Weighted clusters for the spin-1/2 Heisenberg model on a 2/5-depleted square lattice, J = (1, −0.3, 0.3, 0.5)

Spins 1/2 sit on an infinite square lattice with 2/5 of its sites removed. Its 2D cell has six sites (A, B, C1, C2, D1, D2), and B(−1,0) is B shifted by (−1,0) cells. Each cell's seven bonds form four symmetry classes:
class 1, J₁ = 1: A–B, A–B(−1,0) (making chains)
class 2, J₂ = −0.3: C1–D1, C2–D2 (making dimers)
class 3, J₃ = 0.3: D1–D2(0,1) (making dimers)
class 4, J₄ = 0.5: A–C1, A–C2 (making three-site paths)
H = Σ J Sᵢ·Sⱼ counts each bond once, with ħ = 1. Bound the ground-state energy per site, e.

Bounds are rounded outwards (lower ones down, upper ones up). Unless stated otherwise, gaps and percentages come from the printed numbers.

Let c₁, c₂, c₃, c₄ be the means of ⟨S·S⟩ over each class. Then e = (1/3)c₁ − 0.1 c₂ + 0.05 c₃ + (1/6)c₄. Adding angular momenta shows −c₂ ≥ −1/4 on a bond, c₃ ≥ −3/4 on a bond and 2c₁ + c₄ ≥ −5/4 on a three-arm star (A, B, C1, B(−1,0)). Multiplying by 0.1, 0.05 and 1/6 and summing gives e ≥ −0.2709.

Any state bounds e from above. These repeat a unit along the given cell vectors, perhaps with commuting or disjoint gates on top, so that interval arithmetic can evaluate them on the infinite lattice.
optimized unit | repeated by | e ≤
twelve unentangled spins | (1,0) (0,2) | −0.1625 + 10⁻⁶
twelve spins with 14 commuting gates exp(−iθSᶻSᶻ), one a bond, in local axes | (1,0) (0,2) | −0.2256
one 14-site and one 10-site cluster | (2,0) (1,−2) | −0.2220
one 16-site and one 8-site cluster joined by six 4-site gates | (2,0) (0,2) | −0.2327

For Anderson's cluster bound, spread one cell's total couplings, 2 for c₁, −0.6 for c₂, 0.3 for c₃ and 1 for c₄, over the matching terms in a cluster, to make an operator W. Averaged over its symmetry copies, ⟨W⟩ = 6e in the ground state, so e ≥ λ/6 for its lowest eigenvalue λ. The weights can be tuned, and other terms added with weights that cancel over equivalent places, since neither changes that average. These are five of 33 clusters tried with tuned weights, each the best trade-off of bound and simplicity in its size range, except IV, picked as a weaker contrast:
I, C1 with its two neighbours and five further sites: C1, A, D1, C2, D2(0,1), C2(0,1), B, B(−1,0)
II, C1 with its two neighbours and seven further sites: C1, A, D1, C2, D2(0,1), C2(0,1), B, B(−1,0), A(1,0), A(−1,0)
III, a class-1 bond with its four neighbours and seven further sites: A, B, A(1,0), B(−1,0), B(1,0), C1, C2, C1(1,0), C2(1,0), D1, D2, D1(0,−1), D2(0,1)
IV, A with its four neighbours and eight further sites: A, B, B(−1,0), C1, C2, A(1,0), A(−1,0), D1, D2, B(1,0), B(−2,0), D1(0,−1), D2(0,1)
V, a class-1 bond with its four neighbours and eight further sites: A, B, A(1,0), B(−1,0), A(−1,0), B(1,0), C1, C2, C1(1,0), C2(1,0), D1, D2, D1(0,−1), D2(0,1)

The table has certified lower bounds on e, with the number of free weights in brackets. The gap is from a row's best bound to the best trial state's energy, relative to that energy's magnitude, 0.2327.
cluster | sites | bonds by class | equal weights | tuned weights | added pair terms | added four-site terms | gap | seconds
I | 8 | 2+2+1+2 | −0.2474 | −0.2472 (2) | −0.2470 (4) | −0.2470 (7) | 6.1% | 0.2
II | 10 | 4+2+1+2 | −0.2766 | −0.2448 (3) | −0.2445 (6) | −0.2445 (26) | 5.1% | 0.4
III | 13 | 4+2+2+4 | −0.2429 | −0.2404 (4) | −0.2370 (14) | not run | 1.8% | 2
IV | 13 | 6+2+2+2 | −0.2609 | −0.2415 (2) | −0.2393 (4) | not run | 2.8% | 0.9
V | 14 | 5+2+2+4 | −0.2510 | −0.2397 (5) | −0.2367 (20) | not run | 1.7% | 4
On V, tuned weights close 62% of the gap from −0.2510 and added pair terms 16%.

Number the sites of V from 1 to 14. Each row's terms share its weight evenly.
for | terms | equal weight | mean in a ground state of that W | tuned weight
c₁ | 1–2 | 0.4 | −0.438 | 0.66
c₁ | 1–4 | 0.4 | −0.246 | 0.51
c₁ | 2–3 | 0.4 | −0.334 | 0.48
c₁ | 3–6 | 0.4 | −0.477 | 0.28
c₁ | 4–5 | 0.4 | −0.676 | 0.07
c₂ | 7–11, 8–12 | −0.6 | 0.201 | −0.6
c₃ | 11–14, 12–13 | 0.3 | −0.649 | 0.3
c₄ | 1–7, 1–8 | 0.5 | −0.330 | 0.65
c₄ | 3–9, 3–10 | 0.5 | −0.314 | 0.35
Equal weights let c₁ be −0.676 on 4–5 but −0.246 on the equivalent 1–4. Tuning gives these two terms the weights 0.070 and 0.51, and both means become −0.418 in a mixture of the tuned W's lowest states. For total Sᶻ = 0, 1, 2, 3, 4, W's lowest levels are −1.4381, −1.4381, −1.4381, −1.3998, −1.2818, and no other sector goes below the least of them. With these rounded weights, interval Cholesky factorization proves W ≥ −1.4382, so e ≥ −0.2397.

That optimum still tells apart operators that the lattice makes equivalent. Added terms equalize the sets (a), (b) and (c) in turn, each the best of up to four tried, using seven of the 15 further free weights.
set | added terms | mean just before its turn | weight
(a) | S·S on 1–9, 1–10 | −0.160 | 0.17
(a) | S·S on 3–7, 3–8 | −0.175 | −0.06
(a) | S·S on 5–7, 5–8 | −0.303 | −0.11
(b) | S·S on 2–7, 2–8 | 0.194 | −0.01
(b) | S·S on 2–9, 2–10 | 0.203 | −0.02
(b) | S·S on 4–7, 4–8 | 0.199 | −0.08
(b) | S·S on 6–9, 6–10 | 0.242 | 0.11
(c) | S·S on 1–6 | −0.169 | 0.12
(c) | S·S on 2–5 | −0.212 | −0.07
(c) | S·S on 3–4 | −0.183 | −0.05
The nine earlier weights are now 0.76, 0.76, 0.23, 0.1, 0.15, −0.6, 0.3, 0.87, 0.13. With this rounding, W ≥ −1.4219, so e ≥ −0.2370, a gain of 0.0027. With unrounded weights, the three steps bring 46%, 42% and 12% of the gain. The table's −0.2367 comes from a separate certificate, with all 20 free weights tuned to seven decimals.

The best lower bound is the table's entry for V with added pair terms, whose certificate isn't printed. So −0.2367 ≤ e ≤ −0.2327, which is 0.0702 to 0.0742 below the unentangled state's −0.1625. Quantum Monte Carlo on 960 sites at temperature 1/40 gives an uncertified −0.2331 ± 0.0001, 90% of the way from the lower bound to the upper.
uncertified mean | optimum of cluster V | best trial state | difference × coefficient in e
c₁ | −0.4103 | −0.3962 | 0.0047
c₂ | 0.2012 | 0.1829 | 0.0018
c₃ | −0.6428 | −0.6349 | 0.0004
c₄ | −0.2857 | −0.3039 | −0.0030
The last column adds up to 0.0039, which differs from cluster V's gap of 0.0040 owing to rounding.

Retuning cluster III, without added terms, at other values of J₃ gives these bounds, beside its uncertified means:
J₃ | e ≥ | c₁ | c₂ | c₃ | c₄
−0.3 | −0.2254 | −0.42 | 0.24 | 0.25 | −0.29
−0.1 | −0.2171 | −0.42 | 0.24 | 0.25 | −0.29
0.1 | −0.2204 | −0.42 | 0.23 | −0.53 | −0.28
0.5 | −0.2626 | −0.42 | 0.18 | −0.68 | −0.28
0.7 | −0.2857 | −0.42 | 0.16 | −0.70 | −0.29
1.1 | −0.3334 | −0.42 | 0.12 | −0.72 | −0.29
Used as a trial state at another J₃, the original ground state has energy e + ((1/6)c₃)(J₃ − 0.3), which can't be below that row's bound. Since e ≤ −0.2327, J₃ = 0.1 gives c₃ ≤ (−0.2204 + 0.2327)/(−1/30) ≤ −0.369.